Two qubits with antisymmetric exchange, and one mode with tilted coupling

With Pauli matrices X, Y, Z and an untruncated oscillator a, in units of a's quantum,
H = 0.25(Z₁ + Z₂) − 0.25(X₁Z₂ − Z₁X₂) + a†a + (0.8(X₁ − X₂) + 0.4(Z₁ − Z₂))(a + a†).
Bound the ground energy E from below, by sums of squares and by constraints on the ground state's moments.

Bounds are rounded outwards (lower ones down, upper ones up). Gaps and percentages come from the printed numbers, unless stated otherwise.

H is real. A Ritz state with up to 20 quanta gives E ≤ −3.27547235, which is S ≈ 2.57 below the uncoupled level at −0.707. Dropping the square A†A with A = 0.8(X₁ − X₂) + 0.4(Z₁ − Z₂) + a leaves −1.6 + 0.25(Z₁ + Z₂) + 1.28X₁X₂ + 0.39X₁Z₂ + 0.89Z₁X₂ + 0.32Z₁Z₂, so E ≥ −3.3356, a gap of 0.023 S.

Any other squares A†A may be dropped too, if what remains acts on the qubits alone. Letting A combine a, a† and qubit operators of the same symmetry gives −3.2788, closing 94% of that gap. Further terms in A, the best pair first, with the runners-up in brackets:
X₁a and X₁a†: −3.2772, 97% closed (in their place, the pair with Z₂a would reach about −3.2778 and that with X₁Z₂a −3.2778).

Allowing every A that is linear in the oscillator is the same as minimizing ⟨H⟩ over moments of degree 2 with all ⟨A†A⟩ ≥ 0, and gives −3.2754776. An eigenstate also has ⟨[H, O]⟩ = 0, which that optimum violates. Of the most violated cases, these four gain most, with shares from unrounded bounds:
[H, Z₁a] = −0.4 − 0.8iY₁ + 0.8Z₁X₂ + 0.4Z₁Z₂ − Z₁a + 0.5iY₁Z₂a − 1.6i(Y₁a² + Y₁a†a) has the mean 0.0016. Imposed alone, it closes 8.6% of what is left.
[H, Z₁X₂a] = 0.8Z₁ − 0.4X₂ − 0.8iY₁X₂ − 0.4iZ₁Y₂ − Z₁X₂a + 0.5iZ₁Y₂a − 1.6i(Y₁X₂a² + Y₁X₂a†a) − 0.8i(Z₁Y₂a² + Z₁Y₂a†a) has the mean 0.0016. Imposed alone, it closes 7.5% of what is left.
[H, X₁a] = −0.8 + 0.4iY₁ + 0.8X₁X₂ + 0.4X₁Z₂ − X₁a + 0.5iY₁a + 0.5iY₁X₂a + 0.8i(Y₁a² + Y₁a†a) has the mean −7.8e-4. Imposed alone, it closes 3.7% of what is left.
[H, X₁Z₂a] = 0.4X₁ − 0.8Z₂ + 0.8iX₁Y₂ + 0.4iY₁Z₂ − X₁Z₂a + 0.5iY₁Z₂a + 1.6i(X₁Y₂a² + X₁Y₂a†a) + 0.8i(Y₁Z₂a² + Y₁Z₂a†a) has the mean −7.6e-4. Imposed alone, it closes 1.3% of what is left.
A ground state has ⟨O†[H, O]⟩ ≥ 0 as well, since O cannot lower its energy. One case limits the fourth moment:
O = a²: ⟨1.6(X₁a†²a − X₂a†²a) + 0.8(Z₁a†²a − Z₂a†²a) + 2a†²a²⟩ ≤ 0.

In the table O runs over the products whose commutator fits the degree, and ⟨Oᵢ†[H, Oⱼ]⟩ is a positive matrix. A row keeps the bound from a subset of its constraints if that came out higher.
constraints | moments | lower bound | gap/S | time
degree 2: squares | 51 | −3.2754776 | 2.0e-6 | 10 ms
and [H, O] | 51 | −3.27547320 | 3.3e-7 | 20 ms
and O†[H, O] | 51 | −3.27547285 | 1.9e-7 | 50 ms
degree 4: squares alone | 125 | −3.2754776 | 2.0e-6 | 50 ms
and O†[H, O] for O = a² | 125 | −3.27547317 | 3.2e-7 | 50 ms
and [H, O] | 125 | −3.27547238 | 1.2e-8 | 60 ms
and O†[H, O] | 125 | −3.27547238* | 1.2e-8 | 0.1 s
*Proved, but the solver was too inaccurate to tell whether these constraints give more.
Squares of degree 4 alone gain nothing, as their quartic terms cannot cancel. The solver's residuals are bounded with the ground state's ‖aᵏψ‖ ≤ 2.4ᵏ, which follows from taking those powers for O. Maximizing ⟨H⟩ under the last row's constraints gives E ≤ −3.200 with no trial state.

With ⟨H⟩ held below the Ritz bound, the sixth row encloses these moments of the equal mixture of ground states:
moment | first row's optimum (uncertified) | proved
⟨Z₁⟩ | −0.577 | [−0.5772, −0.5771]
⟨Z₂⟩ | 0.293 | [0.2933, 0.2934]
⟨X₁Z₂⟩ | −0.232 | [−0.2322, −0.2320]
⟨Z₁X₂⟩ | −0.548 | [−0.5485, −0.5484]
⟨X₁a⟩ | −1.450 | [−1.4504, −1.4502]
⟨Z₁a⟩ | −1.002 | [−1.0025, −1.0024]
⟨X₂a⟩ | 1.678 | [1.6779, 1.6780]
⟨Z₂a⟩ | 0.540 | [0.5399, 0.5400]
⟨a²⟩ | 3.120 | [3.1195, 3.1196]